Two-dimensional H₂⁺ at a bond length of 1 in an elliptical cavity: a lower bound from the local energy, built term by term

An electron moves in the xz plane around two fixed nuclei on the z axis: A, of charge 1, at z = −0.5, and B, of charge 1, at z = 0.5. Its distances are a from A and b from B. A hard wall confines it to a + b ≤ 1.5. E is the ground-state energy. In atomic units, without the constant Coulomb energy between A and B,
  H = −∇²/2 + V, with V = −1/a − 1/b.
A large variational calculation gives E ≈ 1.62733 (computed). The task is to prove a lower bound without a basis set.

Use the elliptic coordinates λ = a + b and μ = a − b, and let p = λ² − μ², so that 1 ≤ λ ≤ 3/2, −1 ≤ μ ≤ 1 and V = −4λ/p. The lowest state is unique and has no nodes, so it is a function of λ and μ that is even in μ. With Δ = ∇²,
  |∇λ|² = 4(λ² − 1)/p, |∇μ|² = 4(1 − μ²)/p, ∇λ·∇μ = 0, Δλ = 4λ/p, Δμ = −4μ/p.

The local energy of φ = exp(−S) is
  W = Hφ/φ = V + ΔS/2 − |∇S|²/2.
For any state ψ of this form, integration by parts gives ⟨ψ|H − W|ψ⟩ = ∫|∇ψ − ψ∇φ/φ|²/2 ≥ 0, so E ≥ inf W (Barta's inequality). Here S must be finite inside the region. It may have cusps, but no kink across a line, which would add a delta function to W. W is concave in the coefficients of S, so optimizing them is a convex problem with one constraint for each configuration, and only a few constraints are active. Adding a multiple of f to S changes W at the rate Δf/2 − ∇S·∇f. It can raise the best bound by at most its coefficient times the sum of these rates, weighted by the active constraints' Lagrange multipliers. Limits are for ε → 0⁺. Where W diverges, the constraint is that its leading coefficient is not negative, and the rates are those of that coefficient. The rates use the printed coefficients. Multipliers and optimized values are only computed. The multipliers add up to 1, apart from those where W diverges, and negligible ones are left out. “Proved” means that W ≥ the bound, with its denominators cleared, was verified rigorously for all configurations by Bernstein subdivision. Proved bounds are rounded down, and the gaps and their percentages come from the bounds and E as printed.

Start with S = αλ + β ln(1.5 − λ), for which
  W = 2(α − 2)λ/p − 2βλ/(p(1.5 − λ)) − 2β(λ² − 1)/(p(1.5 − λ)²) − 2(α − β/(1.5 − λ))²(λ² − 1)/p.
With β = −1 and α = 0.5, E ≥ 0.84 is proved, which leaves a gap of 0.79 to the computed E.
At the optimum, the active constraints are:
  (1) λ = 1.09, μ = 0 (in the midplane): multiplier 1
  (2) λ = 1.5 − ε, μ = 1 (at the wall, on the axis, 0.25 from B): ε²W → −2β² − 2β, multiplier 0.94
Constraint (1) lies on μ = 0, where
  W = 2(α − 2)/λ − 4β/(λ(3 − 2λ)) − 8β(λ² − 1)/(λ²(3 − 2λ)²) − 2(α − 2β/(3 − 2λ))²(λ² − 1)/λ².

Each new term comes from a scan of simple ones, with constants sized from the variational wave function. Every candidate in turn is added, with all the coefficients roughly optimized, and one is picked by how much of the gap it closes, with a penalty for a long Δf. The other candidates shown are sampled afterwards, favouring those that gain, but leaving out any that beat it or nearly tie. Pairs of the candidates shown are tried too, though some may be skipped. A pair is kept only if it looks clearly better than those tried that include the term picked and have no tiny coefficient. The search also tries dropping a term that it added earlier, or changing any constant in it. These tries are reported only when they are adopted.

Round 1. About 30 candidates are tried for a term γf, including these:
  f = λμ², Δf = 4λ(2 − 3μ²)/p.
  f = ln(4 + μ) + ln(4 − μ), Δf = 8(31μ² − 16)/((λ² − μ²)(μ² − 16)²).
  f = μ²/(0.3 + μ²), Δf = (8(1 − 2μ²)/(0.3 + μ²) + 8(6μ⁴ − 5μ²)/(0.3 + μ²)² + 32(μ⁴ − μ⁶)/(0.3 + μ²)³)/p.
  f = 1/(4 + μ) + 1/(4 − μ), Δf = (4μ/(4 + μ)² + 8(1 − μ²)/(4 + μ)³ − 4μ/(4 − μ)² + 8(1 − μ²)/(4 − μ)³)/p.
  f = μ²/(1 + μ²), Δf = (8(1 − 2μ²)/(1 + μ²) + 8(6μ⁴ − 5μ²)/(1 + μ²)² + 32(μ⁴ − μ⁶)/(1 + μ²)³)/p.
With all the coefficients optimized again:
  f | rates at (1), (2) | weighted sum | best γ | bound
  λμ² | 3.7, 0 | 3.7 | 0.14 | 1.28
  ln(4 + μ) + ln(4 − μ) | −0.21, 0 | −0.21 | −2.8 | 1.45
  μ²/(0.3 + μ²) | 11, 0 | 11 | 0.013 | 0.94
  1/(4 + μ) + 1/(4 − μ) | 0.11, 0 | 0.11 | 5.4 | 1.44
  μ²/(1 + μ²) | 3.4, 0 | 3.4 | 0.11 | 1.06
Keep ln(4 + μ) + ln(4 − μ), so that S = αλ + β ln(1.5 − λ) + γ(ln(4 + μ) + ln(4 − μ)).
With γ = −2.8, β = −1 and α = 0.42, E ≥ 1.443 is proved, which leaves a gap of 0.18.
At the optimum, the active constraints are:
  (1) λ = 1.091, μ = 0.66 (0.22 from B): multiplier 1
  (2) λ = 1.5 − ε, μ = 1 (at the wall, on the axis, 0.25 from B): ε²W → −2β² − 2β, multiplier 1.5

Round 2. About 30 candidates are tried for a term δf, including these:
  f = ln(0.3 + λ² − μ²), Δf = (16(λ² − μ² − λ⁴ + μ⁴)/(0.3 + λ² − μ²)² − 16(1 − λ² − μ²)/(0.3 + λ² − μ²))/p.
  f = ln(3 − μ²), Δf = (8(2μ² − 1)/(3 − μ²) + 16(μ⁴ − μ²)/(3 − μ²)²)/p.
  f = ln(λ), Δf = 4/(λ²p).
  f = ln(2 − λ), Δf = (4(1 − λ²)/(2 − λ)² − 4λ/(2 − λ))/p.
  f = ln(1 + λ + μ) + ln(1 + λ − μ), Δf = (4(λ − μ)/(1 + λ + μ) + 4(μ² − λ²)/(1 + λ + μ)² + 4(λ + μ)/(1 + λ − μ) + 4(μ² − λ²)/(1 + λ − μ)²)/p.
  f = λ⁴, Δf = 16(4λ⁴ − 3λ²)/p.
  f = ln(1.6 − λ), Δf = (4(1 − λ²)/(1.6 − λ)² − 4λ/(1.6 − λ))/p.
With all the coefficients optimized again:
  f | rates at (1), (2) | weighted sum | best δ | bound
  ln(0.3 + λ² − μ²) | −3.3, 0 | −3.3 | −0.0048 | 1.460
  ln(3 − μ²) | −0.30, 0 | −0.3 | −0.035 | 1.456
  ln(λ) | −0.42, 0 | −0.42 | −0.38 | 1.585
  ln(2 − λ) | −0.61, 0 | −0.61 | −0.31 | 1.582
  ln(1 + λ + μ) + ln(1 + λ − μ) | −0.41, 0 | −0.41 | −0.086 | 1.480
  λ⁴ | 7.2, 0 | 7.2 | 0.024 | 1.589
  ln(1.6 − λ) | −1.9, 0 | −1.9 | −0.13 | 1.542
Keep λ⁴, so that S = αλ + β ln(1.5 − λ) + γ(ln(4 + μ) + ln(4 − μ)) + δλ⁴.
With δ = 0.024, γ = −3.03, β = −0.992 and α = 0.349, E ≥ 1.588 is proved, which leaves a gap of 0.039.
At the optimum, the active constraints are:
  (1) λ = 1.059, μ = 0.65 (0.20 from B): multiplier 0.94
  (2) λ = 1.375, μ = 0.65 (0.36 from B): multiplier 0.06

Round 3. About 20 candidates are tried for a term ηf, including these:
  f = 1/(2 + μ) + 1/(2 − μ), Δf = (4μ/(2 + μ)² + 8(1 − μ²)/(2 + μ)³ − 4μ/(2 − μ)² + 8(1 − μ²)/(2 − μ)³)/p.
  f = μ²/(3 + λ), Δf = (8(1 − 2μ²)/(3 + λ) − 4λμ²/(3 + λ)² + 8μ²(λ² − 1)/(3 + λ)³)/p.
  f = ln(2 + μ) + ln(2 − μ), Δf = 8(7μ² − 4)/((λ² − μ²)(μ² − 4)²).
  f = ln(1 + λ² − μ²), Δf = (16(λ² − μ² − λ⁴ + μ⁴)/(1 + λ² − μ²)² − 16(1 − λ² − μ²)/(1 + λ² − μ²))/p.
  f = λμ².
  f = μ²/(1 + μ²).
With all the coefficients optimized again:
  f | rates at (1), (2) | weighted sum | best η | bound
  1/(2 + μ) + 1/(2 − μ) | 0.43, 0.20 | 0.42 | 0.042 | 1.606
  μ²/(3 + λ) | −0.074, 0.41 | −0.045 | −0.27 | 1.591
  ln(2 + μ) + ln(2 − μ) | −0.16, −0.077 | −0.16 | −0.11 | 1.607
  ln(1 + λ² − μ²) | 0.45, −22 | −0.90 | −0.013 | 1.597
  λμ² | 0.27, −8.1 | −0.23 | no gain (meaning under about 1% of what is left to gain)
  μ²/(1 + μ²) | −2.0, −0.97 | −1.9 | −0.0069 | 1.599
Keep ln(2 + μ) + ln(2 − μ), so that S = αλ + β ln(1.5 − λ) + γ(ln(4 + μ) + ln(4 − μ)) + δλ⁴ + η(ln(2 + μ) + ln(2 − μ)).
With η = −0.11, δ = 0.025, γ = −2.615, β = −0.99 and α = 0.3479, E ≥ 1.606 is proved, which leaves a gap of 0.021.
The search went further, but those steps are left out, as each gained little or was not proved.

In all, S = 0.3479λ − 0.99 ln(1.5 − λ) − 2.615(ln(4 + μ) + ln(4 − μ)) + 0.025λ⁴ − 0.11(ln(2 + μ) + ln(2 − μ))
gives E ≥ 1.606. The gap is 2.7% of the first one. Optimized, all the terms give 1.607, and leaving out one that was added earlier would give:
  without ln(4 + μ) + ln(4 − μ): 1.503
  without λ⁴: 1.456